Bounds from closed walks for the Hubbard model on a chain with four-rings and six sites per cell at n = 1

Spin-½ electrons move on an infinite one-dimensional lattice with sites A, B, C, D, E and F in each cell. Each cell's bonds, with the far end's cell offset in brackets, are of three types:
  α: A–B, A–C, D–F, E–F, with t = 1
  β: B–D, B–E, C–D, C–E, with t = 1
  γ: F–A(1), with t = 1.5
Each site has three bonds.

  H = −Σ_bonds t T_ij + Σ_sites U d_i,

with T_ij = Σ_σ (c†_iσ c_jσ + h.c.), n_i = n_i↑ + n_i↓ and d_i = n_i↑ n_i↓. Here U = 4. There is n = 1 electron per site, and e is the ground-state energy per site. What do closed walks prove about e and ⟨d⟩?

Bounds are rounded outwards (lower ones down, upper ones up). Gaps come from the printed bounds, as does the percentage after “at least”, which is rounded down.

The Langer–Mattis bound. The lattice is bipartite, with A, D and E on one side and B, C and F on the other, so averaging over particle–hole conjugation makes every ⟨n_iσ⟩ = ½. Then b_iσ = (2n_i,−σ − 1)c_iσ has {b, b†} = 1 and ⟨{c, b†}⟩ = 0, so c and b obey Pauli's principle as two orbitals would. Since d = (c†b + b†c)/4 + n_σ/2, H is quadratic in them apart from U/4 per site, and a level ε of the hopping matrix gives the block [[ε, 0.5], [0.5, 0]] for each spin. Filling the negative levels gives
  e ≥ 1 − avg √(ε² + 1),
where avg is the mean over that matrix's spectrum. The Fermi sea in a staggered magnetic field ±Δ has ⟨d_i⟩ = ¼ − m_i², m_i being its staggered shift of ⟨n_i↑⟩. With |U|m² ≥ 2Δm − Δ²/|U|,
  e ≤ 1 + Δ²/4 − avg √(ε² + Δ²).

At wave number k the levels solve ε⁶ − 10.25ε⁴ + (13 − 12 cos k)ε² = 0. Let w count the walks of j steps to each site, weighted by the product of their t. Then Σw², averaged over the start, is M_2j = avg ε^2j.
  From A (and likewise F), by j:
    1: 1.5 on F(−1); 1 on B, C. Σw² = 4.25.
    2: 4.25 on A; 2 on D, E; 1.5 on D(−1), E(−1). Σw² = 30.5625.
    3: 9.375 on F(−1); 8.25 on B, C; 4 on F; 3 on B(−1), C(−1). Σw² ≈ 258.02.
    4: 30.5625 on A; 20.5 on D, E; 15.375 on D(−1), E(−1); 6 on A(−1), A(1). Σw² ≈ 2319.3.
  From B (and likewise C, D and E), by j:
    1: 1 on A, D, E. Σw² = 3.
    2: 3 on B, C; 2 on F; 1.5 on F(−1). Σw² = 24.25.
    3: 8.25 on A; 8 on D, E; 3 on A(1); 1.5 on D(−1), E(−1). Σw² = 209.5625.
    4: 24.25 on B, C; 20.5 on F; 15.375 on F(−1); 3 on B(−1), C(−1), B(1), C(1). Σw² ≈ 1868.8.
    5: 71.5625 on A; 69 on D, E; 36.75 on A(1); 21.375 on D(−1), E(−1); 6 on A(−1), D(1), E(1). Σw² ≈ 17016.
Carried on to j = 6, this gives M_2 = (2 × 4.25 + 4 × 3)/6 = 41/12, M_4 = (2 × 30.5625 + 4 × 24.25)/6 = 1265/48, M_6 = 43337/192, M_8 ≈ 2019.0, M_10 ≈ 18498 and M_12 ≈ 172200. Numbers marked ≈ are rounded from exact fractions, which the later steps use.

In x = ε², the square root has negative even derivatives and positive odd ones. So Gauss's quadrature overestimates its mean, and Radau's, with an extra node at x = 0, underestimates it.
  One Gauss node, at M_2: e ≥ 1 − √(41/12 + 1) ≥ −1.1016.
  One Radau node, at M_4/M_2 = 1265/164 with weight M_2²/M_4 = 1681/3795, and Δ = 1.5: 1 + 0.5625 − (2114/3795) × 1.5 − (1681/3795)√(1265/164 + 2.25) gives e ≤ −0.6712.
More nodes are zeros of the orthogonal polynomials P_(j+1) = εP_j − a_j P_(j−1), with a_j = 41/12, 1057/246, 66222/43337, ≈3.1482, ≈2.0290, ≈3.5819. An equation with ≈ has rounded coefficients, and the nodes solve the exact one. Each sum is of weight × square root, and its bound is certified from unrounded values.
  Gauss, to M_6: 4228x² − 39073x + 22074 = 0 at 0.60448 and 8.63700; 0.64990 × 1.26668 + 0.35010 × 3.10435 ≈ 1.91005, so e ≥ −0.9101.
  Radau, to M_8, Δ = 1.5: 14716x² − 182327x + 434188 = 0 at 3.21631 and 9.17341; 0.45848 × 1.50000 + 0.26035 × 2.33801 + 0.28117 × 3.37985 ≈ 2.24673, so e ≤ −0.6842.
  Gauss, to M_10: x³ − 14.419x² + 48.255x − 10.593 ≈ 0 at 0.23587, 4.77231 and 9.41050; 0.54796 × 1.11170 + 0.20838 × 2.40256 + 0.24366 × 3.22653 ≈ 1.89599, so e ≥ −0.8960.
  Radau, to M_12, Δ = 1.5: x³ − 18.001x² + 92.634x − 116.27 ≈ 0 at 1.85490, 6.49626 and 9.64940; 0.41671 × 1.50000 + 0.21432 × 2.02606 + 0.17165 × 2.95741 + 0.19732 × 3.44955 ≈ 2.24759, so e ≤ −0.6850.
Walks of 16 steps give −0.8938 ≤ e ≤ −0.6851, and of 24 or 32 steps give −0.8934 ≤ e ≤ −0.6851, in <0.1 s. By Radau's rule the lower formula is at most −0.8933.

Anderson's bound instead spreads one cell of H − μN over equivalent terms of an operator h on the sites B0 C0 D0 E0 F0 A1, numbered from 1, and takes its lowest level over all particle numbers. Sites are named by position, so B1 is site B of cell 1. The best weights, at μ = 2.05, round to
  h = −4(T_35 + T_45)/2 − 4(T_13 + T_14 + T_23 + T_24)/4 − 1.5 T_56 + 6.89 d_5 + 1.11 d_6 + 0.64(d_1 + d_2)/2 + 15.36(d_3 + d_4)/2 − 3.49 n_5 − 0.61 n_6 − 0.42(n_1 + n_2)/2 − 7.78(n_3 + n_4)/2.
With 0, 1, 2, … electrons the lowest levels are about 0.00, −7.01, −12.73, −15.26, −16.45, −17.33, −17.500, −17.43, −16.65, −15.57, −13.13, −7.51, −0.60. The proved minimum gives e ≥ [−17.5003 + 2.05 × 6]/6 ≥ −0.8668.
Below, U varies, and the best bounds' gap is relative to |upper bound|.
U | Langer–Mattis | cluster | upper bound | gap
1 | −1.2172 | −1.3057 | −1.1535 | 5.5%
2 | −1.0901 | −1.1369 | −0.9661 | 13%
4 | −0.8934 | −0.8668 | −0.6851 | 27%
8 | −0.6372 | −0.5392 | −0.4004 | 35%
16 | −0.3860 | −0.2863 | −0.2100 | 36%
The cluster is better at U = 4, 8 and 16. At large U the two formulas tend to −(41/6)/|U| and −(41/12)/|U|.

At U = 4, a matrix-product state of bond dimension 100 improves the upper bound to −0.7668, so at least 39% of the gap between the two 32-step bounds lies on the upper side. Thus −0.8668 ≤ e ≤ −0.7668. The lower bound comes from the cluster, as worked above. Since e is concave in U with slope ⟨d⟩, the chord to U = 8 gives ⟨d⟩ ≥ (−0.5392 + 0.7668)/4 ≥ 0.056, and that to U = 1 gives ⟨d⟩ ≤ (−0.7668 + 1.2172)/3 ≤ 0.151. Uncertified, the lower formula's slope is 0.084, and the best trial state has 0.101.